Spectral gap of a quantum graph with eight vertices and 15 wires

The wires are AB, AC, AD, AF, BE, BH, CD, CE, CG, DE, DG, EF, EH, FG, FH of length 1. The Hamiltonian is −d²/dx², with ψ continuous and outgoing slopes that add up to zero at each vertex, so λ₁ = 0. Bound the gap λ₂. Then enclose the next levels.

Bounds are rounded outwards (lower ones down, upper ones up). Percentages and ratios come from the printed bounds.

No single cut disconnects the graph, so rearrangement compares it with a ring of the same length 15: λ₂ ≥ 4π²/225 ≥ 0.175.

From above, take ψ linear on each wire, with A = −1, B = 8, C = −6, D = −6, E = 3, F = 2, G = −7, H = 9.

wire | ℓ | ∫ψ′² | ∫ψ | ∫ψ²
AB | 1 | 81 | 7/2 | 19
AC | 1 | 25 | −7/2 | 43/3
AD | 1 | 25 | −7/2 | 43/3
AF | 1 | 9 | 1/2 | 1
BE | 1 | 25 | 11/2 | 97/3
BH | 1 | 1 | 17/2 | 217/3
CD | 1 | 0 | −6 | 36
CE | 1 | 81 | −3/2 | 9
CG | 1 | 1 | −13/2 | 127/3
DE | 1 | 81 | −3/2 | 9
DG | 1 | 1 | −13/2 | 127/3
EF | 1 | 1 | 5/2 | 19/3
EH | 1 | 36 | 6 | 39
FG | 1 | 81 | −5/2 | 13
FH | 1 | 49 | 11/2 | 103/3
all | 15 | 497 | 1/2 | 1154/3

With its mean removed, λ₂ ≤ 497/(1154/3 − (1/2)²/15) = 1420/1099 ≤ 1.293.

On all such functions, ∫ψ′² − 1.29∫ψ² has the diagonal (2.28, 1.71, 2.28, 2.28, 2.85, 2.28, 1.71, 1.71) and the off-diagonals −1.215 for ℓ = 1. Of its pivots 2.28, 1.06, 1.24, −2.88, 8.96, 2.90, 2.17, 0.0073, one is negative, so these functions' gap exceeds 1.29. The rest of a general ψ vanishes at the vertices, adds its energy without a cross term, and costs at least π². By Cauchy–Schwarz, 1/λ₂ ≤ 1/1.29 + 1/π², so λ₂ ≥ 1.140. Dividing the wires into equal elements, the same two arguments give:

length | nodes | lower | upper | width/upper | time
1 | 8 | 1.14 | 1.30 | 12% | 2 ms
1/2 | 23 | 1.166 | 1.203 | 3.1% | 3 ms
1/4 | 53 | 1.1715 | 1.1803 | 0.75% | 5 ms
1/8 | 113 | 1.1726 | 1.1749 | 0.20% | 10 ms

On a wire of length ℓ, a solution of energy k² is fixed by its end values, which allows an exact count. The number of levels below k² is Σ⌊kℓ/π⌋ plus the number of negative Gaussian pivots of the vertex matrix with diagonal Σ cot kℓ and off-diagonals −1/sin kℓ.

Here every kℓ is below π, so only the pivots count.

k | pivots, A to H | count
1.083 | 2.12, 0.988, 1.15, −2.71, 8.32, 2.70, 2.02, 0.0010 | 1
1.0831 | 2.12, 0.987, 1.15, −2.71, 8.31, 2.70, 2.01, −0.00010 | 2

The count alone gives 1.17288 ≤ λ₂ ≤ 1.17311, and its lower bound is 6.7 times the first one.

The same count encloses the next levels, here beside Friedlander's lower bound (nπ/30)² and the levels ((n − 1)π/15)² of an interval, which are no bound in general.

n | Friedlander | interval | lower | upper
3 | 0.0986 | 0.175 | 2.043 | 2.045
4 | 0.175 | 0.395 | 2.381 | 2.383
5 | 0.274 | 0.702 | 3.173 | 3.174
6 | 0.394 | 1.10 | 3.324 | 3.326
7 | 0.537 | 1.58 | 3.869 | 3.870
8 | 0.701 | 2.15 | 6.172 | 6.173
9 | 0.888 | 2.81 | 9.869 | 9.870
10 | 1.09 | 3.55 | 9.869 | 9.870
11 | 1.32 | 4.39 | 9.869 | 9.870
12 | 1.57 | 5.31 | 9.869 | 9.870